Raising a lower bound a few operators at a time: two C–As σ bonds and one unpaired electron of the radical N#C[As]C#N with its C2–As and As–C4 bonds stretched to 2.20 Å

The radical C₂AsN₂ (SMILES N#C[As]C#N, with its heavy atoms numbered from the left), with its C2–As and As–C4 bonds stretched from 1.86 to 2.20 Å. We keep 5 electrons in 5 localized ROHF/def2-SVP orbitals of the doublet, and freeze the other 54. Filled in the mean field: 1 = σ(C2–As), 2 = σ(As–C4). Half filled: 3 = p(As). Empty: 4 = σ*(C2–As), 5 = σ*(As–C4).

Let a_p and b_p remove an up and a down electron from orbital p, and E_pq = a_p†a_q + b_p†b_q. Then H = Σ h_pq E_pq + ½ Σ (pq|rs) (E_pq E_rs − δ_qr E_ps) is defined by these rounded integrals, with h_pq = h_qp and (pq|rs) = (qp|rs) = (rs|pq). Any others are set to zero. That can drop small repulsion integrals. With that and the rounding, this H is only a model of the active space. Energies are in millihartree.
h11 = −2014, h22 = −2014, h33 = −1588, h44 = −1509, h55 = −1509, h12 = −45, h14 = 4, h15 = −29, h24 = 29, h25 = −4, h45 = 34
(11|11) = 558, (11|22) = 252, (11|33) = 293, (11|44) = 439, (11|55) = 275, (22|22) = 558, (22|33) = 293, (22|44) = 275, (22|55) = 439, (33|33) = 391, (33|44) = 327, (33|55) = 327, (44|44) = 412, (44|55) = 307, (55|55) = 412
(12|12) = 4, (13|13) = 10, (14|14) = 113, (15|15) = 7, (23|23) = 10, (24|24) = 7, (25|25) = 113, (34|34) = 19, (35|35) = 19, (45|45) = 17
(11|12) = 3, (11|14) = 103, (11|24) = −15, (11|25) = 34, (11|45) = −18, (22|12) = 3, (22|14) = −34, (22|15) = 15, (22|25) = −103, (22|45) = −18, (33|12) = 3, (33|14) = −49, (33|15) = 4, (33|24) = −4, (33|25) = 49, (44|12) = 2, (44|14) = 34, (44|24) = −9, (44|25) = 44, (44|45) = −6, (55|12) = 2, (55|14) = −44, (55|15) = 9, (55|25) = −34, (55|45) = −6
(12|14) = −4, (12|15) = 5, (12|24) = −5, (12|25) = 4, (12|45) = −6, (13|23) = 2, (13|34) = −12, (13|35) = 2, (14|15) = −7, (14|24) = −3, (14|25) = −13, (14|45) = −6, (15|24) = −5, (15|25) = −3, (15|45) = −10, (23|34) = −2, (23|35) = 12, (24|25) = −7, (24|45) = 10, (25|45) = 6, (34|35) = −2

E₀ is the lowest energy of this finite-basis H for N↑ = 3 up and N↓ = 2 down electrons. Write u_p = a_p†a_p and d_p = b_p†b_p for the occupations. ⟨H⟩ is linear in the moments, the expectation values of normal-ordered products, which make up the reduced density matrices (RDMs). As H is real, we can take the state to be real, so that a product and its adjoint have the same moment. Minimizing ⟨H⟩ over all values of the moments that meet a chosen set of necessary conditions is a semidefinite program, and gives a lower bound (the variational 2-RDM method, or bootstrap).

The N-representability conditions that we impose are:
- Sum rules: ⟨(N↑ − 3)X⟩ = ⟨(N↓ − 2)X⟩ = 0, where X is 1, a_p†a_q or b_p†b_q.
- Box bounds: a product of occupations has a moment between 0 and 1, and any other moment is within ±0.5.
- ⟨A†A⟩ ≥ 0 for each single operator A that is a product of one or two creators or annihilators.
- The square O†O has ⟨O†O⟩ ≥ 0 for every real combination O of the operators in a chosen basis, so that their moment matrix ⟨A†B⟩ is positive semidefinite. It has a block for each way of changing N↑ and N↓: a†a (with b†b and 1), a†b, b†a, aa, ba, bb, a†a†, a†b†, b†b†, a, b, a† and b†. Complete blocks give the P (pair), Q (hole pair) and G (particle–hole) conditions.

This H is small enough to diagonalize, so we do that first. To make a trial state, we take the main kets of the exact lowest state, and optimize and round their amplitudes. This trial state, which we don't normalize, gives an upper bound. In its kets, pq creates the singlet pair a_p†b_q† + a_q†b_p†, pp creates a_p†b_p†, and a lone p creates a_p†.
ψ = 500|11 22 3⟩ − 57|11 55 3⟩ − 57|22 44 3⟩ − 17|11 23 5⟩ + 17|13 22 4⟩ + 6|44 55 3⟩ − 4|12 44 3⟩ − 4|12 45 3⟩ − 4|12 55 3⟩ + 3|11 45 3⟩ + 3|22 45 3⟩ − 2|11 44 3⟩ − 2|13 55 4⟩ − 2|22 55 3⟩ + 2|23 44 5⟩ + |14 25 3⟩
Its energy is U ≈ −6403.612, and its correlation energy, counted from its first ket, is 28. The orbitals hold 1.97, 1.97, 1.00, 0.03 and 0.03 electrons. By the gap we mean U minus the lower bound, and by a gain or loss a rise or fall of the lower bound. We also solve with complete blocks beforehand, and use that bound and E₀ to judge our progress and decide when to stop.

We start with the operators that come nearest to annihilating ψ, those whose ⟨A†A⟩ in ψ is under 0.5 times its average over all states with this number and spin:
Block a†a: all but the constant, u1, u2, u3, a4†a1, a4†a2, a4†a3, a5†a1, a5†a2, a5†a3, d1, d2, b3†b1, b3†b2, b4†b1, b4†b2, b5†b1 and b5†b2
Block a†b: all but a4†b1, a4†b2, a5†b1 and a5†b2
Block b†a: all but b3†a1, b3†a2, b3†a3, b4†a1, b4†a2, b4†a3, b5†a1, b5†a2 and b5†a3
Block aa: all but a2a1, a3a1 and a3a2
Block ba: all but b1a1, b2a1, b1a2, b2a2, b1a3 and b2a3
Block bb: all but b2b1
Block a†a†: all but a4†a5†
Block a†b†: all but a4†b3†, a4†b4†, a4†b5†, a5†b3†, a5†b4† and a5†b5†
Block b†b†: all but b3†b4†, b3†b5† and b4†b5†
Block a: a4, a5
Block b: b3, b4, b5
Block a†: a1†, a2†, a3†
Block b†: b1†, b2†
The bound is then −6764.

At each step we look for single operators or small groups that would rule out the current minimizer, and shortlist them, mainly by cheap estimates that use ψ. We try each candidate by solving again, and keep the one that raises the bound most per operator. Those that we show or work through are picked afterwards: the winner, and a sample that favours large gains and violations. Choices are made before rounding, and ties or very near ties are broken arbitrarily. Gains, losses and computed bounds follow from the rounded gaps, so a very small gain or loss shows as zero. Moments, matrix entries, weights and other diagnostics are each rounded from unrounded values, so they can disagree in the last digits, or show as zero when small. Numbers are computed in floating point unless they are called proved. Proved bounds are rounded outwards, and the windows between them come from the printed numbers, as do percentages. By the minimizer we mean the optimal moments, taken near their analytic centre if they aren't unique.

The dual solution is a certificate: it writes ⟨H⟩ as the bound plus nonnegative terms, such as weighted squares. A term's slack is its value in ψ, so the slacks add up to the gap and show where the bound, or ψ, falls short. In a tight certificate, an operator's square can therefore have a large weight only if the operator nearly annihilates ψ. A certificate's split into squares isn't unique, so squares that we quote in different places can come from different splits. In tables, O combines the new operators, and perhaps some already in the basis, so that its square has a negative average at the minimizer.

Step 1. The gap is 360. We try 29 candidates, and show 9.
The off-diagonal moments that lower the minimizer's energy most, relative to ψ, are ⟨d1a1†a4⟩ = −0.5 (−0.03 in ψ; coefficient 206 in ⟨H⟩, counting every term with this moment), ⟨d2a2†a5⟩ = 0.5 (0.03 in ψ; coefficient −206 in ⟨H⟩), ⟨a1†b1†b4a4⟩ = −0.5 (−0.11 in ψ; coefficient 226 in ⟨H⟩) and ⟨a2†b2†b5a5⟩ = −0.5 (−0.11 in ψ; coefficient 226 in ⟨H⟩).
add | O | ⟨O†O⟩ | in ψ | gain
a5†a1 | a2†a4 + a5†a1 − b1†b4 + b1†b5 | −2.0 | 1.0 | 44
a5†a2 | a1†a4 − a5†a2 + b1†b4 − b2†b5 | −2.0 | 0.78 | 124
a4†b1 | a1†b5 + a2†b4 + a2†b5 + a4†b1 | −2.0 | 1.0 | 134
a4†b2 | a1†b4 + a1†b5 + a3†b3 + a4†b2 | −2.0 | 0.94 | 45
a5†b1 | a2†b4 + a2†b5 − a3†b3 + a5†b1 | −2.0 | 0.94 | 45
b1a2 | b1a2 − b5a4 − b4a5 − b5a5 | −2.0 | 0.93 | 37
b2a2 | b2a2 + b4a4 − b5a4 + b5a5 | −2.0 | 0.77 | 128
a4†b4† | a1†b1† − a2†b1† + a2†b2† + a4†b4† | −2.0 | 0.77 | 125
a5†b5† | a1†b1† − a1†b2† + a2†b2† + a5†b5† | −2.0 | 0.77 | 125
We keep a4†b1, which moves an electron from σ(C2–As) to σ*(C2–As) and flips its spin. To see why a1†b4 and a4†b1 go together, note that a1†b4|22 44 3⟩ = −a4†b1|11 22 3⟩. These kets have amplitudes −57 and 500 in ψ, so they cancel in a1†b4 − 0.11 a4†b1. Its square averages to 0.00018 in ψ, against 0.013 for a1†b4 alone. The new certificate has a4†b1 in the square of a1†b4 − 0.17 a4†b1 − 0.11 a3†b3 + 0.06 a1†b1 + …, with weight 658, and its cross terms with a4†b1 supply all of the coefficient 226 of ⟨a1†b1†b4a4⟩ in ⟨H⟩.

Step 2. The gap is 225.8. We try 28 candidates, and show 10.
Slack in each block or other part of the certificate, leaving out any that rounds to zero: box bounds 206, a†a 3, a†b 3, b†a 1, ba 6, a†b† 7.
(a) The minimizer has ⟨a2†b2†b5a4⟩ = 0.5 (0.01 in ψ; coefficient −14 in ⟨H⟩), ⟨a2†b2†b5a5⟩ = −0.5 (−0.11 in ψ; coefficient 226 in ⟨H⟩), ⟨u2d2⟩ = 0.97, ⟨u4d5⟩ = 0.00, ⟨u5d5⟩ = 0.00 and ⟨d5a4†a5⟩ = 0.00. For O = b5a4 − b5a5 − 0.7 b2a2,
⟨O†O⟩ = ⟨u4d5⟩ + ⟨u5d5⟩ + 0.49⟨u2d2⟩ − 2⟨d5a4†a5⟩ − 1.4⟨a2†b2†b5a4⟩ + 1.4⟨a2†b2†b5a5⟩ = 0.00 + 0.00 + 0.48 + 0.00 − 0.70 − 0.70 = −0.92, against 0.33 in ψ.
Adding b2a2 would constrain ⟨a2†b2†b5a5⟩, ⟨a2†b2†b4a4⟩, ⟨a2†b2†b5a4⟩ and ⟨a2†b2†b4a5⟩, whose box-bound terms have slack 88 + 7 + 7 + 7 = 109. It gains 123.4.
(b) The minimizer has ⟨a2†b2†b4a5⟩ = 0.5 (0.01 in ψ; coefficient −14 in ⟨H⟩) and ⟨a2†b2†b5a5⟩ = −0.5 (−0.11 in ψ; coefficient 226 in ⟨H⟩). For A = a2†b4, B = a2†b5 and C = a5†b2,
⟨A†A⟩ = ⟨d4⟩ − ⟨u2d4⟩ = 0.00
⟨A†B⟩ = ⟨b4†b5⟩ − ⟨u2b4†b5⟩ = 0.00, ⟨B†B⟩ = ⟨d5⟩ − ⟨u2d5⟩ = 0.00
⟨A†C⟩ = −⟨a2†b2†b4a5⟩ = −0.5, ⟨B†C⟩ = −⟨a2†b2†b5a5⟩ = 0.5, ⟨C†C⟩ = ⟨d2⟩ − ⟨u5d2⟩ = 0.97
So O = A − B + 0.7C has ⟨O†O⟩ = −0.92, against 0.33 in ψ.
Adding a5†b2 would constrain ⟨a2†b2†b5a5⟩, ⟨a3†b2†b3a5⟩, ⟨a2†b2†b4a5⟩, ⟨a1†b2†b4a5⟩ and ⟨a1†b2†b5a5⟩, whose box-bound terms have slack 88 + 11 + 7 + 5 + 3 = 114. It gains 127.0.
Gains from other candidates: a5†a2 → 115.7; b4†b2 → 34.1; b5†b2 → 113.1; a4†b2 → 37.3; a5†b1 → 39.2; a4†b5† → 20.5; a5†b4† → 38.9; a5†b5† → 119.6.
We keep a5†b2, which moves an electron from σ(As–C4) to σ*(As–C4) and flips its spin. Note that a2†b5|11 55 3⟩ = −a5†b2|11 22 3⟩. These kets have amplitudes −57 and 500 in ψ, so they cancel in a2†b5 − 0.11 a5†b2. Its square averages to 0.00018 in ψ, against 0.013 for a2†b5 alone. The new certificate has a5†b2 in the square of a2†b5 − 0.21 a5†b2 + 0.11 a3†b3 − 0.06 a2†b2 + …, with weight 551, and its cross terms with a5†b2 supply all of the coefficient 226 of ⟨a2†b2†b5a5⟩ in ⟨H⟩.

Step 3. The gap is 98.8. We try 29 candidates, and show 9.
Slack by part: box bounds 79, a†a 1, a†b 10, ba 4, a†b† 5.
Terms with most slack, taking at most one from each block: 26(0.5 − ⟨a1†b2†b5a4⟩) has 13; 26(0.5 − ⟨a2†b1†b4a5⟩) has 13.
(a) The minimizer has ⟨a2†b1†b4a5⟩ = 0.5 (0.01 in ψ; coefficient −26 in ⟨H⟩), ⟨u2⟩ = 0.96, ⟨u5⟩ = 0.04, ⟨u2d4⟩ = 0.04 and ⟨u5d1⟩ = 0.04. For O = b1†a5 + 0.4 b4†a2,
⟨O†O⟩ = [⟨u5⟩ − ⟨u5d1⟩] + 0.16[⟨u2⟩ − ⟨u2d4⟩] − 0.8⟨a2†b1†b4a5⟩ = 0.00 + 0.15 − 0.40 = −0.25, against 0.15 in ψ.
Adding b4†a2 would constrain ⟨a2†b1†b4a5⟩ and ⟨a2†b2†b4a4⟩, whose box-bound terms have slack 13 + 7 = 20. It gains 18.1.
(b) The minimizer has ⟨a2†b2†b4a4⟩ = −0.5 (0.00 in ψ; coefficient 14 in ⟨H⟩), ⟨a1†b2†b5a4⟩ = 0.5 (0.01 in ψ; coefficient −26 in ⟨H⟩), ⟨d2⟩ = 0.96, ⟨d4⟩ = 0.04, ⟨d5⟩ = 0.04, ⟨u1d5⟩ = 0.04, ⟨u4d2⟩ = 0.04 and ⟨a1†b4†b5a2⟩ = 0.00. For O = a1†b5 − a2†b4 + 0.8 a4†b2,
⟨O†O⟩ = [⟨d5⟩ − ⟨u1d5⟩] + [⟨d4⟩ − ⟨u2d4⟩] + 0.64[⟨d2⟩ − ⟨u4d2⟩] + 2⟨a1†b4†b5a2⟩ − 1.6⟨a1†b2†b5a4⟩ + 1.6⟨a2†b2†b4a4⟩ = 0.00 + 0.00 + 0.59 + 0.00 − 0.80 − 0.80 = −1.01, against 0.60 in ψ.
Adding a4†b2 would constrain ⟨a1†b2†b5a4⟩, ⟨a2†b2†b4a4⟩, ⟨a2†b2†b5a4⟩, ⟨a1†b2†b4a4⟩ and ⟨a3†b2†b3a4⟩, whose box-bound terms have slack 13 + 7 + 7 + 3 + 2 = 32. It gains 31.0.
(c) The minimizer has ⟨a1†b1†b4a5⟩ = 0.5 (0.01 in ψ; coefficient −14 in ⟨H⟩), ⟨u1⟩ = 0.96, ⟨d1⟩ = 0.96, ⟨u1d1⟩ = 0.92 and ⟨u5d4⟩ = 0.04. For O = a1†b1† − 0.4 a5†b4†,
⟨O†O⟩ = [1 − ⟨u1⟩ − ⟨d1⟩ + ⟨u1d1⟩] + 0.16[1 − ⟨u5⟩ − ⟨d4⟩ + ⟨u5d4⟩] − 0.8⟨a1†b1†b4a5⟩ = 0.00 + 0.15 − 0.40 = −0.25, against 0.16 in ψ.
Adding a5†b4† would constrain ⟨a2†b1†b4a5⟩ and ⟨a1†b1†b4a5⟩, whose box-bound terms have slack 13 + 7 = 20. It gains 15.3.
Gains from other candidates: b4†b2 → 16.2; b5†b2 → 25.0; a5†b1 → 31.0; b2b1 → 6.8; a4†a5† → 6.7; b4†b5† → 6.6.
We keep a4†b2, which moves an electron from σ(As–C4) to σ*(C2–As) and flips its spin.

Step 4. The gap is 67.8. We try 29 candidates.
Terms with most slack: 26(0.5 − ⟨a2†b1†b4a5⟩) has 13; 16(0.5 − ⟨a1†a2†a5a4⟩) has 8; 16(0.5 − ⟨b1†b2†b5b4⟩) has 8.
Off the diagonal, the energy is lowered most by ⟨a2†b2†b5a5⟩ = −0.19 (−0.11 in ψ; coefficient 226 in ⟨H⟩), ⟨a1†b1†b4a4⟩ = −0.19 (−0.11 in ψ; coefficient 226 in ⟨H⟩), ⟨a2†b1†b4a5⟩ = 0.5 (0.01 in ψ; coefficient −26 in ⟨H⟩) and ⟨a1†a2†a5a4⟩ = 0.5 (0.00 in ψ; coefficient −16 in ⟨H⟩).
As a check, we then solve for each operator not yet in block a†a, with these gains: the constant → 0.0; u1 → 0.0; u2 → 0.0; u3 → 0.0; a4†a1 → 8.5; a4†a2 → 6.6; a4†a3 → 0.0; a5†a1 → 19.1; a5†a2 → 21.3; a5†a3 → 1.9; d1 → 0.0; d2 → 0.0; b3†b1 → 2.0; b3†b2 → 0.1; b4†b1 → 24.8; b4†b2 → 6.7; b5†b1 → 16.1; b5†b2 → 8.1.
And for each not yet in block a†b: a5†b1 → 31.1.
And for each not yet in block b†a: b3†a1 → 0.0; b3†a2 → 0.0; b3†a3 → 1.8; b4†a1 → 7.3; b4†a2 → 10.8; b4†a3 → 0.0; b5†a1 → 6.4; b5†a2 → 3.4; b5†a3 → 0.0.
And for each not yet in block aa: a2a1 → 6.5; a3a1 → 0.0; a3a2 → 0.0.
And for each not yet in block ba: b1a1 → 18.7; b2a1 → 0.1; b1a2 → 12.3; b2a2 → 4.8; b1a3 → 1.9; b2a3 → 0.0.
And for each not yet in block bb: b2b1 → 6.6.
And for each not yet in block a†a†: a4†a5† → 6.5.
And for each not yet in block a†b†: a4†b3† → 0.0; a4†b4† → 7.3; a4†b5† → 0.1; a5†b3† → 1.9; a5†b4† → 15.3; a5†b5† → 17.5.
The best of these is also the best of our candidates. We keep a5†b1, which moves an electron from σ(C2–As) to σ*(As–C4) and flips its spin.

Step 5. The gap is 36.7. We try 28 candidates, and show 8.
Slack by part: box bounds 16.0, a†a 0.9, a†b 14.2, b†a 1.2, ba 2.6, a†a† 0.1, a†b† 1.7.
Terms with most slack: 16(0.5 − ⟨a1†a2†a5a4⟩) has 8; 16(0.5 − ⟨b1†b2†b5b4⟩) has 8; the square of a1†b4 − a2†b5 − 0.22 a4†b1 + 0.22 a5†b2 + … with weight 263 has 5.
Off the diagonal, the energy is lowered most by ⟨a1†b1†b4a4⟩ = −0.19 (−0.11 in ψ; coefficient 226 in ⟨H⟩), ⟨a2†b2†b5a5⟩ = −0.19 (−0.11 in ψ; coefficient 226 in ⟨H⟩) and ⟨a1†a2†a5a4⟩ = 0.5 (0.00 in ψ; coefficient −16 in ⟨H⟩).
The minimizer has ⟨a1†b1†b4a4⟩ = −0.19 (−0.11 in ψ; coefficient 226 in ⟨H⟩), ⟨u4d4⟩ = 0.004 (0.013 in ψ) and ⟨u1d1⟩ = 0.92. For O = b4a4 + 0.2 b1a1,
⟨O†O⟩ = ⟨u4d4⟩ + 0.04⟨u1d1⟩ + 0.4⟨a1†b1†b4a4⟩ = 0.004 + 0.037 − 0.076 = −0.035, against 0.0074 in ψ.
Adding b1a1 gains 4.7.
Other candidates:
add | O | ⟨O†O⟩ | in ψ | gain
a4†a1, b5†b2 | b1†b4 − 0.4 b5†b2 + 0.2 a4†a1 | −0.25 | 0.16 | 17.2
a5†a2, b4†b1 | b2†b5 − 0.4 b4†b1 + 0.2 a5†a2 | −0.25 | 0.16 | 17.2
b5†b1 | b2†b4 + 0.4 b5†b1 | −0.25 | 0.15 | 6.4
b4†a1, b5†a2 | b1†a4 + b2†a5 − 0.2 b4†a1 − 0.2 b5†a2 | −0.032 | 0.018 | 0.9
b2b1 | b5b4 − 0.4 b2b1 | −0.25 | 0.15 | 6.5
a4†a5† | a1†a2† − 0.4 a4†a5† | −0.25 | 0.15 | 6.4
a5†b5† | a2†b2† + 0.2 a5†b5† | −0.036 | 0.0074 | 6.9
We keep a4†a1 and b5†b2. Note that a2†a5|11 55 3⟩ = b5†b2|11 22 3⟩. These kets have amplitudes −57 and 500 in ψ, so they cancel in a2†a5 + 0.11 b5†b2. Its square averages to 0.0014 in ψ, against 0.014 for a2†a5 alone. The new certificate has b5†b2 in the square of a2†a5 − 0.61 b1†b4 + 0.2 b5†b2 + 0.17 u4 + …, with weight 65, and its cross terms with b5†b2 supply all of the coefficient −16 of ⟨b1†b2†b5b4⟩ in ⟨H⟩.

If a square averages to −v at the minimizer, forcing it up to zero should raise the bound by about kv²/2, where k is its stiffness. A new operator often gains more than that, since it allows other squares too. One extra solve gives the stiffness of every square: 1/k = gᵀ(∇²Φ)⁻¹g, where g is the gradient of that average with respect to the independent moments, and Φ = −μ Σ log det is the interior-point solver's barrier, summed over the blocks and scalar inequalities, at the central path's point with μ = gap/200. These estimates can be a poor guide, so we leave them out at steps where box bounds account for much of the gap, and out of a step's table, or its set of worked examples, if that has an estimate far above the gap.

Step 6. The gap is 19.46. We try 29 candidates, and show 8.
Terms with most slack: the square of a2†b5 − 0.44 a1†b4 − 0.21 a5†b2 + 0.16 a3†b3 + … with weight 386 has 3.6; the square of a1†b1† − 0.9 a2†b2† + 0.79 a2†b5† + 0.79 a4†b1† + … with weight 94 has 1.4; the square of b5a5 − 0.94 b2a5 − 0.94 b5a2 − 0.54 b4a1 + … with weight 58 has 1.3.
(a) The minimizer has ⟨u3u5⟩ = 0.037 (0.014 in ψ) and ⟨u3u4⟩ = 0.036 (0.014 in ψ). For A = a3†a5, B = a3†a4 and C = b3†b2,
⟨A†A⟩ = ⟨u5⟩ − ⟨u3u5⟩ = 0.0030
⟨A†B⟩ = ⟨a4†a5⟩ − ⟨u3a4†a5⟩ = 0.0031, ⟨B†B⟩ = ⟨u4⟩ − ⟨u3u4⟩ = 0.0038
⟨A†C⟩ = ⟨a3†b2†b3a5⟩ = −0.052, ⟨B†C⟩ = ⟨a3†b2†b3a4⟩ = 0.007, ⟨C†C⟩ = ⟨d2⟩ − ⟨d2d3⟩ = 0.96
So O = A − 0.6B + 0.06C has ⟨O†O⟩ = −0.0026, against 0.0011 in ψ.
Adding b3†b2 would give the enlarged matrix the lowest eigenvalue −0.0023, whose eigenvector's square has stiffness 3100, which suggests a gain of 0.01. It gains 0.05.
(b) The minimizer has ⟨u1d1⟩ = 0.925 (0.98 in ψ), ⟨a1†b1†b4a4⟩ = −0.184 (−0.11 in ψ; coefficient 226 in ⟨H⟩), ⟨u1⟩ = 0.964, ⟨u4⟩ = 0.04, ⟨d1⟩ = 0.960, ⟨d4⟩ = 0.04 and ⟨u4d4⟩ = 0.00. For O = a1†b1† + 0.2 a4†b4†,
⟨O†O⟩ = [1 − ⟨u1⟩ − ⟨d1⟩ + ⟨u1d1⟩] + 0.04[1 − ⟨u4⟩ − ⟨d4⟩ + ⟨u4d4⟩] + 0.4⟨a1†b1†b4a4⟩ = 0.001 + 0.037 − 0.074 = −0.036, against 0.0074 in ψ.
Adding a4†b4† would give eigenvalue −0.034 and stiffness 10000, so we expect 5.8. It gains 7.52.
(c) The minimizer has ⟨u2d2⟩ = 0.926 (0.98 in ψ), ⟨a2†b2†b5a5⟩ = −0.185 (−0.11 in ψ; coefficient 226 in ⟨H⟩), ⟨u2⟩ = 0.962, ⟨u5⟩ = 0.04, ⟨d2⟩ = 0.961, ⟨d5⟩ = 0.04 and ⟨u5d5⟩ = 0.00. For O = a2†b2† + 0.2 a5†b5†,
⟨O†O⟩ = [1 − ⟨u2⟩ − ⟨d2⟩ + ⟨u2d2⟩] + 0.04[1 − ⟨u5⟩ − ⟨d5⟩ + ⟨u5d5⟩] + 0.4⟨a2†b2†b5a5⟩ = 0.003 + 0.037 − 0.074 = −0.034, against 0.0074 in ψ.
Adding a5†b5† would give eigenvalue −0.033 and stiffness 9800, so we expect 5.3. It gains 6.67.
Gains from other candidates: u1 and d2 → 9.44; u2 and d1 → 9.42; b4†a1 → 0.08; b5†a2 → 0.28; b2a2 → 4.68.
We keep a4†b4†, which puts a pair into σ*(C2–As). Note that a1†b1†|22 44 3⟩ = a4†b4†|11 22 3⟩. These kets have amplitudes −57 and 500 in ψ, so they cancel in a1†b1† + 0.11 a4†b4†. Its square averages to 0.00010 in ψ, against 0.013 for a1†b1† alone. The new certificate has a4†b4† in the square of a1†b1† + 0.29 a4†b1† + 0.19 a1†b4† + 0.13 a4†b4† + …, with weight 370, and its cross terms with a4†b4† supply 99 of the coefficient 226 of ⟨a1†b1†b4a4⟩ in ⟨H⟩.

Step 7. The gap is 11.94. We try 27 candidates, and show 9.
Terms with most slack: the square of a2†b2† − 0.74 a5†b2† − 0.42 a2†b5† − 0.12 a3†b3† + … with weight 178 has 1.8; the square of a2†b5 + 0.31 a3†b3 − 0.25 a2†b4 − 0.22 a1†b4 + … with weight 355 has 1.8; the square of a2†a5 + 0.54 d4 − 0.53 u5 + 0.48 b1†b4 + … with weight 85 has 1.7.
Off the diagonal, the energy is lowered most by ⟨a2†b2†b5a5⟩ = −0.16 (−0.11 in ψ; coefficient 226 in ⟨H⟩), ⟨a1†b1†b4a4⟩ = −0.136 (−0.112 in ψ; coefficient 226 in ⟨H⟩) and ⟨u1b1†b4⟩ = −0.018 (0.000 in ψ; coefficient 206 in ⟨H⟩).
The minimizer has ⟨a2†a5⟩ = 0.008 (0.033 in ψ; coefficient −8 in ⟨H⟩) and ⟨u2d2⟩ = 0.950 (0.984 in ψ). For A = a2†b2†, B = a5†b2† and C = a5†b4†,
⟨A†A⟩ = 1 − ⟨u2⟩ − ⟨d2⟩ + ⟨u2d2⟩ = 0.0038
⟨A†B⟩ = −⟨a2†a5⟩ + ⟨d2a2†a5⟩ = 0.00440, ⟨B†B⟩ = 1 − ⟨u5⟩ − ⟨d2⟩ + ⟨u5d2⟩ = 0.0052
⟨A†C⟩ = ⟨a2†b2†b4a5⟩ = 0.019, ⟨B†C⟩ = −⟨b2†b4⟩ + ⟨u5b2†b4⟩ = −0.013, ⟨C†C⟩ = 1 − ⟨u5⟩ − ⟨d4⟩ + ⟨u5d4⟩ = 0.97
So O = A − 0.8B − 0.03C has ⟨O†O⟩ = −0.00080, against 0.014 in ψ.
Adding a5†b4† would give eigenvalue −0.0014 and stiffness 57000, so we expect 0.06. It gains 0.19.
Other candidates:
add | lowest eigenvector of the enlarged matrix | eigenvalue −v | eigenvector's square in ψ | k | kv²/2 | gain
u2, d1 | 0.5 u2 − 0.5 d1 − 0.4 u4 + 0.3 d5 + … | −0.023 | 0.0011 | 7700 | 2.0 | 5.90
a5†a2 | 0.8 b2†b5 − 0.6 b1†b4 + 0.2 a5†a2 − 0.1 u5 + … | −0.017 | 0.0080 | 5200 | 0.75 | 1.14
b4†b1 | 0.7 a1†a4 − 0.6 a2†a5 − 0.2 a1†a5 + 0.1 b4†b1 + … | −0.013 | 0.010 | 5700 | 0.48 | 0.62
b5†a2 | 0.9 b2†a5 + 0.3 b5†a5 − 0.3 b4†a4 − 0.1 b5†a2 + … | −0.014 | 0.0024 | 3500 | 0.34 | 0.59
b1a1 | 0.9 b4a4 + 0.3 b1a4 + 0.2 b4a1 + 0.1 b1a1 + … | −0.017 | 0.0014 | 13000 | 1.9 | 2.21
b2a1 | 0.5 b5a4 − 0.5 b1a5 + 0.5 b4a4 − 0.05 b2a1 + … | −0.0018 | 0.0081 | 8000 | 0.01 | 0.04
b2a2 | 0.9 b5a5 − 0.3 b2a5 + 0.2 b2a2 − 0.08 b5a4 + … | −0.019 | 0.0018 | 9000 | 1.6 | 1.90
a5†b5† | 0.9 a2†b2† − 0.2 a5†b2† + 0.2 a5†b5† + 0.1 a1†b1† + … | −0.024 | 0.0027 | 14000 | 4.0 | 4.39
We keep a5†b5†, which puts a pair into σ*(As–C4). Note that a2†b2†|11 55 3⟩ = a5†b5†|11 22 3⟩. These kets have amplitudes −57 and 500 in ψ, so they cancel in a2†b2† + 0.11 a5†b5†. Its square averages to 0.00010 in ψ, against 0.013 for a2†b2† alone. The new certificate has a5†b5† in the square of a2†b2† − 0.37 a2†b5† − 0.23 a5†b2† + 0.12 a5†b5† + …, with weight 410, and its cross terms with a5†b5† supply 96 of the coefficient 226 of ⟨a2†b2†b5a5⟩ in ⟨H⟩.

Step 8. The gap is 7.55. We try 25 candidates.
Off the diagonal, the energy is lowered most by ⟨a1†b1†b4a4⟩ = −0.132 (−0.112 in ψ; coefficient 226 in ⟨H⟩), ⟨a2†b2†b5a5⟩ = −0.131 (−0.112 in ψ; coefficient 226 in ⟨H⟩) and ⟨u1b1†b4⟩ = −0.020 (0.000 in ψ; coefficient 206 in ⟨H⟩).
As a check, we then solve for each operator not yet in block a†a, with these gains: the constant → 0.34; u1 → 0.32; u2 → 0.42; u3 → 0.31; a4†a2 → 0.08; a4†a3 → 0.01; a5†a1 → 0.01; a5†a2 → 1.78; a5†a3 → 0.01; d1 → 0.35; d2 → 0.36; b3†b1 → 0.00; b3†b2 → 0.01; b4†b1 → 0.69; b4†b2 → 0.01; b5†b1 → 0.01.
And for each not yet in block b†a: b3†a1 → 0.00; b3†a2 → 0.00; b3†a3 → 0.01; b4†a1 → 0.04; b4†a2 → 0.06; b4†a3 → 0.00; b5†a1 → 0.02; b5†a2 → 0.30; b5†a3 → 0.00.
And for each not yet in block ba: b1a1 → 0.76; b2a1 → 0.03; b1a2 → 0.07; b2a2 → 2.40; b1a3 → 0.00; b2a3 → 0.01.
And for each not yet in block bb: b2b1 → 0.01.
And for each not yet in block a†b†: a4†b3† → 0.01; a4†b5† → 0.07; a5†b3† → 0.00; a5†b4† → 0.10.
The same check in block a†a† gives only gains that round to zero.
The best of these is also the best of our candidates. We keep b2a2, which takes a pair from σ(As–C4).

Step 9. The gap is 5.15. We try 27 candidates, and show 12.
Terms with most slack: the square of a2†b4 + 0.41 a1†b4 + 0.35 a2†b1 − 0.29 a5†b4 + … with weight 116 has 0.9; the square of b1†b4 − 0.45 a2†a5 − 0.29 u5 − 0.26 b2†b5 + … with weight 157 has 0.9.
(a) The minimizer has ⟨a3†b2†b3a5⟩ = −0.052 (−0.033 in ψ; coefficient 24 in ⟨H⟩), ⟨u5d3⟩ = 0.0005 (0.0012 in ψ) and ⟨u3d2⟩ = 0.98. For O = b3a5 + 0.05 b2a3,
⟨O†O⟩ = ⟨u5d3⟩ + 0.0025⟨u3d2⟩ + 0.1⟨a3†b2†b3a5⟩ = 0.0005 + 0.0025 − 0.0052 = −0.0022, against 0.00027 in ψ.
Adding b2a3 would give eigenvalue −0.0024 and stiffness 12000, so we expect 0.03. It gains 0.07.
(b) The minimizer has ⟨u4d4⟩ = 0.0087 (0.013 in ψ), ⟨a1†b1†b4a4⟩ = −0.123 (−0.112 in ψ; coefficient 226 in ⟨H⟩) and ⟨u1d1⟩ = 0.98. For O = b4a4 + 0.1 b1a1,
⟨O†O⟩ = ⟨u4d4⟩ + 0.01⟨u1d1⟩ + 0.2⟨a1†b1†b4a4⟩ = 0.0087 + 0.0098 − 0.0246 = −0.0061, against 0.00033 in ψ.
Adding b1a1 would give eigenvalue −0.0084 and stiffness 14000, so we expect 0.49. It gains 0.52.
(c) The minimizer has ⟨a2†b1†b4a5⟩ = 0.08 (0.01 in ψ; coefficient −26 in ⟨H⟩) and ⟨a1†b2†b5a4⟩ = 0.07 (0.01 in ψ; coefficient −26 in ⟨H⟩). For A = b1†b4, B = b2†b5, C = a4†a1 and D = a5†a2,
⟨A†A⟩ = ⟨d4⟩ − ⟨d1d4⟩ = 0.017
⟨A†B⟩ = −⟨b1†b5†b4b2⟩ = −0.008, ⟨B†B⟩ = ⟨d5⟩ − ⟨d2d5⟩ = 0.015
⟨A†C⟩ = ⟨a1†b1†b4a4⟩ = −0.123, ⟨B†C⟩ = ⟨a1†b2†b5a4⟩ = 0.070, ⟨C†C⟩ = ⟨u1⟩ − ⟨u1u4⟩ = 0.98
⟨A†D⟩ = ⟨a2†b1†b4a5⟩ = 0.078, ⟨B†D⟩ = ⟨a2†b2†b5a5⟩ = −0.120, ⟨C†D⟩ = −⟨a1†a5†a4a2⟩ = −0.01, ⟨D†D⟩ = ⟨u2⟩ − ⟨u2u5⟩ = 0.98
So O = A − B + 0.2C − 0.2D has ⟨O†O⟩ = −0.029, against 0.012 in ψ.
Adding a5†a2 would give eigenvalue −0.016 and stiffness 9200, so we expect 1.2. It gains 1.50.
Gains from other candidates: u2 → 0.20; u3 → 0.19; d2 → 0.19; b4†b1 → 1.07; b3†a3 and b4†a1 → 0.16; b4†a1 → 0.05; b2a1 → 0.06; b1a2 → 0.03; a4†b5† and a5†b4† → 0.21.
We keep a5†a2, which moves an electron from σ(As–C4) to σ*(As–C4).

Step 10. The gap is 3.65. We try 26 candidates, and show 9.
Terms with most slack: the square of b1†b4 − 0.3 b2†b5 − 0.19 a2†a5 + 0.17 u4 + … with weight 246 has 0.6; the square of a5†b4 − 0.87 a2†b4 + 0.8 a1†b1 − 0.56 a1†b5 + … with weight 22 has 0.41.
add | eigenvector | −v | in ψ | k | kv²/2 | gain
1 | 0.8 a2†a5 − 0.5 b1†b4 − 0.3 a1†a4 − 0.05 + … | −0.0025 | 0.0032 | 41000 | 0.13 | 0.24
u1 | 0.8 a2†a5 − 0.5 b1†b4 − 0.3 a1†a4 − 0.05 u1 + … | −0.0028 | 0.0033 | 44000 | 0.17 | 0.30
u3 | 0.8 a2†a5 − 0.4 b1†b4 − 0.3 a1†a4 − 0.05 u3 + … | −0.0024 | 0.0032 | 36000 | 0.10 | 0.21
b4†b1 | 0.7 a1†a4 − 0.6 a2†a5 − 0.3 a2†a4 + 0.1 b4†b1 + … | −0.0086 | 0.0036 | 8000 | 0.30 | 0.39
b5†b1 | 0.6 b2†b4 + 0.5 a5†a4 − 0.3 a2†a4 + 0.022 b5†b1 + … | −0.00039 | 0.0058 | 22000 | <0.01 | 0.02
b3†a3, b4†a1 | 0.8 b1†a4 + 0.4 b5†a5 − 0.2 b1†a5 − 0.2 b2†a5 + … | −0.0067 | 0.0015 | 5800 | 0.13 | 0.28
b1a1 | 0.9 b4a4 + 0.2 b1a4 + 0.2 b4a1 + 0.1 b1a1 + … | −0.014 | 0.0004 | 20000 | 2.0 | 1.44
a4†b5† | 0.5 a2†b2† + 0.5 a4†b1† + 0.4 a1†b1† − 0.03 a4†b5† + … | −0.00068 | 0.00083 | 46000 | 0.01 | 0.05
a5†b4† | 0.5 a1†b1† + 0.5 a2†b2† + 0.4 a4†b1† − 0.04 a5†b4† + … | −0.0011 | 0.0011 | 89000 | 0.05 | 0.12
We keep b1a1, which takes a pair from σ(C2–As).

Step 11. The gap is 2.211. We try 29 candidates, and show 6.
add | eigenvector | −v | in ψ | k | kv²/2 | gain
u3 | 0.8 a2†a5 + 0.3 b2†b5 − 0.2 a1†a4 − 0.04 u3 + … | −0.0018 | 0.0026 | 58000 | 0.094 | 0.144
b4†b1 | 0.7 a1†a4 − 0.6 a2†a5 − 0.2 b2†b5 + 0.1 b4†b1 + … | −0.0070 | 0.0036 | 8500 | 0.21 | 0.330
b3†a3, b4†a1 | 0.8 b1†a4 + 0.6 b5†a5 + 0.2 b2†a2 − 0.2 b2†a5 + … | −0.0040 | 0.00085 | 7400 | 0.059 | 0.060
b4†a1 | 0.7 b1†a4 + 0.6 b5†a5 + 0.3 b2†a2 − 0.08 b4†a1 + … | −0.0024 | 0.0015 | 7700 | 0.022 | 0.024
b1a2 | 0.8 b4a4 + 0.5 b4a5 + 0.2 b2a4 − 0.04 b1a2 + … | −0.0016 | 0.0018 | 49000 | 0.063 | 0.090
a4†b5†, a5†b4† | 0.6 a1†b1† + 0.5 a2†b2† + 0.4 a2†b1† + 0.4 a1†b2† + … | −0.0013 | 0.0011 | 77000 | 0.065 | 0.134
We keep b4†b1, which moves an electron from σ(C2–As) to σ*(C2–As).

Step 12. The gap is 1.881. We try 29 candidates, and show 12.
Terms with most slack: the square of b1†b4 − b2†b5 + 0.53 a1†a4 − 0.53 a2†a5 + … with weight 98 has 0.34; the square of a3†b3 − 0.47 a1†b4 + 0.47 a2†b5 + 0.11 a4†b1 + … with weight 172 has 0.14.
(a) The minimizer has ⟨a4†b5†b1a5⟩ = 0.004 (0.000 in ψ; coefficient −20 in ⟨H⟩). For A = b1†a4, B = b5†a5 and C = b4†a1,
⟨A†A⟩ = ⟨u4⟩ − ⟨u4d1⟩ = 0.0158
⟨A†B⟩ = −⟨a4†b5†b1a5⟩ = −0.0044, ⟨B†B⟩ = ⟨u5⟩ − ⟨u5d5⟩ = 0.0039
⟨A†C⟩ = −⟨a1†b1†b4a4⟩ = 0.114, ⟨B†C⟩ = −⟨a1†b5†b4a5⟩ = −0.001, ⟨C†C⟩ = ⟨u1⟩ − ⟨u1d4⟩ = 0.98
So O = A + 0.9B − 0.1C has ⟨O†O⟩ = −0.0018, against 0.0031 in ψ.
Adding b4†a1 would give eigenvalue −0.0018 and stiffness 8900, so we expect 0.014. It gains 0.019.
(b) The minimizer has ⟨a2†b1†b4a5⟩ = 0.029 (0.010 in ψ; coefficient −26 in ⟨H⟩) and ⟨u2u5⟩ = 0.0024 (0.0013 in ψ). For A = a2†a5, B = b5†b2, C = u1 and D = b4†b1,
⟨A†A⟩ = ⟨u5⟩ − ⟨u2u5⟩ = 0.01490
⟨A†B⟩ = ⟨a2†b2†b5a5⟩ = −0.1139, ⟨B†B⟩ = ⟨d2⟩ − ⟨d2d5⟩ = 0.983
⟨A†C⟩ = ⟨u1a2†a5⟩ = 0.0363, ⟨B†C⟩ = ⟨u1b2†b5⟩ = 0.008, ⟨C†C⟩ = ⟨u1⟩ = 0.98
⟨A†D⟩ = ⟨a2†b1†b4a5⟩ = 0.0295, ⟨B†D⟩ = −⟨b1†b5†b4b2⟩ = −0.007, ⟨C†D⟩ = ⟨u1b1†b4⟩ = −0.01, ⟨D†D⟩ = ⟨d1⟩ − ⟨d1d4⟩ = 0.98
So O = A + 0.12B − 0.04C − 0.03D has ⟨O†O⟩ = −0.00056, against 0.00067 in ψ.
Adding u1 would give eigenvalue −0.0031 and stiffness 63000, so we expect 0.30. It gains 0.390.
Gains from other candidates: the constant → 0.376; u2 → 0.390; a5†a1 → 0.109; d1 → 0.375; b3†a3 and b5†a2 → 0.052; b5†a2 → 0.019; b2a1 and b1a2 → 0.131; b1a2 → 0.063; a4†b3† → 0.004; a4†b5† and a5†b4† → 0.147.
We keep u1, which counts the up electrons in σ(C2–As).

Step 13. The gap is 1.491. We try 29 candidates, and show 8.
Off the diagonal, the energy is lowered most by ⟨a1†b2†b5a4⟩ = 0.026 (0.010 in ψ; coefficient −26 in ⟨H⟩), ⟨a2†b1†b4a5⟩ = 0.026 (0.010 in ψ; coefficient −26 in ⟨H⟩), ⟨a3†b2†b3a5⟩ = −0.046 (−0.033 in ψ; coefficient 24 in ⟨H⟩) and ⟨a3†b1†b3a4⟩ = 0.045 (0.033 in ψ; coefficient −24 in ⟨H⟩).
add | eigenvector | −v | in ψ | k | kv²/2 | gain
d2 | 0.5 u1 − 0.5 d2 + 0.3 d4 − 0.3 u5 + … | −0.0014 | 0.0014 | 68000 | 0.067 | 0.241
b5†b1 | 0.7 a1†a4 + 0.5 a2†a5 + 0.2 a2†a4 − 0.023 b5†b1 + … | −0.00041 | 0.0014 | 220000 | 0.018 | 0.050
b3†a3, b4†a1, b5†a2 | 0.7 b1†a4 − 0.6 b2†a5 + 0.2 b5†a5 + 0.2 b4†a4 + … | −0.0073 | 0.00064 | 4200 | 0.11 | 0.119
b3†a3, b5†a2 | 0.7 b2†a5 − 0.5 b4†a4 − 0.3 b1†a4 − 0.1 b5†a5 + … | −0.0042 | 0.0013 | 7000 | 0.062 | 0.054
b4†a1 | 0.7 b1†a4 + 0.6 b5†a5 − 0.2 b2†a5 − 0.08 b4†a1 + … | −0.0022 | 0.0018 | 8100 | 0.020 | 0.024
b2a1, b1a2 | 0.5 b5a4 + 0.5 b4a5 + 0.4 b5a5 + 0.4 b4a4 + … | −0.0017 | 0.0021 | 39000 | 0.056 | 0.084
b1a2 | 0.5 b4a5 + 0.5 b4a4 + 0.4 b5a4 − 0.03 b1a2 + … | −0.00084 | 0.0020 | 51000 | 0.018 | 0.036
a4†b5†, a5†b4† | 0.6 a1†b1† + 0.6 a2†b2† + 0.4 a1†b2† + 0.4 a2†b1† + … | −0.0017 | 0.0011 | 77000 | 0.11 | 0.173
We keep d2, which counts the down electrons in σ(As–C4).

Step 14. The gap is 1.250. We try 29 candidates, and show 7.
add | eigenvector | −v | in ψ | k | kv²/2 | gain
u3 | 0.6 u3 − 0.4 b1†b4 − 0.4 d2 + 0.4 d3 + … | −0.0016 | 0.00056 | 38000 | 0.049 | 0.117
a5†a3 | 0.6 b2†b3 + 0.5 b5†b3 − 0.4 b4†b3 + 0.04 a5†a3 + … | −0.00043 | 0.00074 | 41000 | 0.004 | 0.009
b3†a3, b4†a1, b5†a2 | 0.7 b1†a4 − 0.6 b2†a5 + 0.2 b4†a4 + 0.2 b5†a5 + … | −0.0058 | 0.00055 | 5300 | 0.089 | 0.150
b4†a1 | 0.7 b1†a4 + 0.5 b5†a5 + 0.4 b2†a2 − 0.08 b4†a1 + … | −0.0020 | 0.0015 | 8500 | 0.017 | 0.021
b5†a2 | 0.7 b2†a5 − 0.5 b4†a4 − 0.4 b1†a1 − 0.08 b5†a2 + … | −0.0020 | 0.0015 | 8400 | 0.017 | 0.024
b2a1, b1a2 | 0.5 b5a4 + 0.5 b4a5 + 0.4 b5a5 + 0.4 b4a4 + … | −0.0012 | 0.0015 | 45000 | 0.032 | 0.048
a5†b3† | 0.6 a3†b4† − 0.5 a3†b2† − 0.4 a3†b5† − 0.03 a5†b3† + … | −0.00056 | 0.0010 | 19000 | 0.003 | 0.005
We keep u3, which counts the up electrons in p(As). The new certificate has u3 in the square of b2†b5 − 0.78 d2 + 0.71 a2†a5 + 0.67 u3 + …, with weight 85.

Step 15. The gap is 1.133. We try 29 candidates, and show 11.
(a) The minimizer has ⟨a1†b2†b1a5⟩ = −0.0026 (0.0000 in ψ; coefficient 10 in ⟨H⟩). For A = b1†a1, B = b2†a5 and C = b5†a2,
⟨A†A⟩ = ⟨u1⟩ − ⟨u1d1⟩ = 0.0022
⟨A†B⟩ = −⟨a1†b2†b1a5⟩ = 0.00264, ⟨B†B⟩ = ⟨u5⟩ − ⟨u5d2⟩ = 0.0148
⟨A†C⟩ = −⟨a1†b5†b1a2⟩ = −0.0002, ⟨B†C⟩ = −⟨a2†b2†b5a5⟩ = 0.1125, ⟨C†C⟩ = ⟨u2⟩ − ⟨u2d5⟩ = 0.99
So O = A − B + 0.1C has ⟨O†O⟩ = −0.00092, against 0.0029 in ψ.
Adding b5†a2 would give eigenvalue −0.0020 and stiffness 9100, so we expect 0.018. It gains 0.026.
(b) The minimizer has ⟨d3⟩ = 0.0039 (0.0023 in ψ). For A = u3, B = d3, C = a4†a5 and D = 1,
⟨A†A⟩ = ⟨u3⟩ = 0.99610
⟨A†B⟩ = ⟨u3d3⟩ = 0.000001, ⟨B†B⟩ = ⟨d3⟩ = 0.00390
⟨A†C⟩ = ⟨u3a4†a5⟩ = −0.00093, ⟨B†C⟩ = ⟨d3a4†a5⟩ = −0.00033, ⟨C†C⟩ = ⟨u5⟩ − ⟨u4u5⟩ = 0.014
⟨A†D⟩ = ⟨u3⟩ = 0.996100, ⟨B†D⟩ = ⟨d3⟩ = 0.003898, ⟨C†D⟩ = ⟨a4†a5⟩ = 0.00022, ⟨D†D⟩ = 1
So O = A + B + 0.1C − D has ⟨O†O⟩ = −0.00015, against 0.00015 in ψ.
Adding the constant would give eigenvalue −0.00031 and stiffness 370000, so we expect 0.018. It gains 0.134.
Gains from other candidates: u2 → 0.134; a4†a3 → 0.005; d1 → 0.134; b3†a3 and b5†a2 → 0.061; b2a1 and b1a2 → 0.038; b1a3 → 0.001; b2b1 → 0.009; a4†b5† and a5†b4† → 0.108; a5†b3† → 0.000.
We keep the constant.

Steps 16 and 17, showing only what we keep:
step | gap | add | O | ⟨O†O⟩ | in ψ | gain
16 | 0.999 | b4†b2 | a2†a5 − 0.28 a2†a4 + 0.15 a1†a4 + 0.11 b5†b2 − 0.026 d2 − 0.015 b4†b2 | −0.000059 | 0.00026 | 0.055
17 | 0.944 | b5†b1 | a1†a4 + 0.9 a2†a5 − 0.6 a1†a5 + 0.1 b4†b1 + 0.09 b5†b2 − 0.03 b5†b1 | −0.00034 | 0.00061 | 0.055

With 18 operators added, the bound is −6404.501 and the gap is 0.889. We stop here, because little is left to gain in this way.

To judge what completing one block would gain, we can add up kv²/2 over the negative eigenvectors that it would have at the last minimizer:
block | lowest eigenvalue | Σ kv²/2 | gain
a†a | −0.0013 | 0.076 | 0.122
b†a | −0.0045 | 0.086 | 0.165
aa | 0.0016 | 0 | 0.000
ba | −0.00070 | 0.018 | 0.035
bb | 0 | 0 | 0.000
a†a† | −0.000071 | 0.002 | 0.006
a†b† | −0.0011 | 0.022 | 0.053
b†b† | 0.0013 | 0 | 0.000
Completing every block, which gives all of P, Q and G, would leave a gap of 0.612. Adding the T1 and T2 conditions as well, ⟨O†O + OO†⟩ ≥ 0 for every cubic O, would leave 0.068.

To see which of the first 16 choices still matter, we take each out of the final basis in turn:
operators | gain when added | loss if removed now
a4†b1 | 134 | 12.44
a5†b2 | 127.0 | 12.44
a4†b2 | 31.0 | 2.070
a5†b1 | 31.1 | 2.070
a4†a1, b5†b2 | 17.2 | 2.95
a4†b4† | 7.52 | 0.258
a5†b5† | 4.39 | 0.258
b2a2 | 2.40 | 0.168
a5†a2 | 1.50 | 0.440
b1a1 | 1.44 | 0.168
b4†b1 | 0.330 | 0.636
u1 | 0.390 | 0.350
d2 | 0.241 | 0.306
u3 | 0.117 | 0.226
1 | 0.134 | 0.124
b4†b2 | 0.055 | 0.055

The sum-of-squares certificate for the conditions that we chose, rounded to rational numbers and verified in exact arithmetic, proves E₀ ≥ −6404.502. These are some of its main squares:
weight | operator | slack
418 | u1 − 0.81 d5 + 0.74 u4 − 0.95 + … | 0.10
314 | a2†b5 + 0.22 a2†b2 − 0.11 a5†b2 + 0.05 a5†b5 + … | 0.04
314 | a1†b4 − 0.22 a1†b1 − 0.11 a4†b1 − 0.05 a4†b4 + … | 0.04
310 | a2†a5 + 0.44 b2†b5 − 0.18 d2 + 0.17 u3 + … | 0.07
306 | a1†a4 + 0.43 b1†b4 − 0.29 d3 + 0.38 + … | 0.07
132 | b1†b4 − 0.17 b1†b5 − 0.16 d2 + 0.16 + … | 0.03
Since a2†b5 takes an electron from the nearly empty σ*(As–C4), it nearly annihilates ψ, and its square averages to only 0.013 there.

With the trial state, we have proved −6404.502 ≤ E₀ ≤ −6403.611, a window of 0.891, or 3.2% of ψ's correlation energy. Our earlier diagonalization gave E₀ ≈ −6403.679, so the lower bound is off by 0.823 and the upper by 0.068.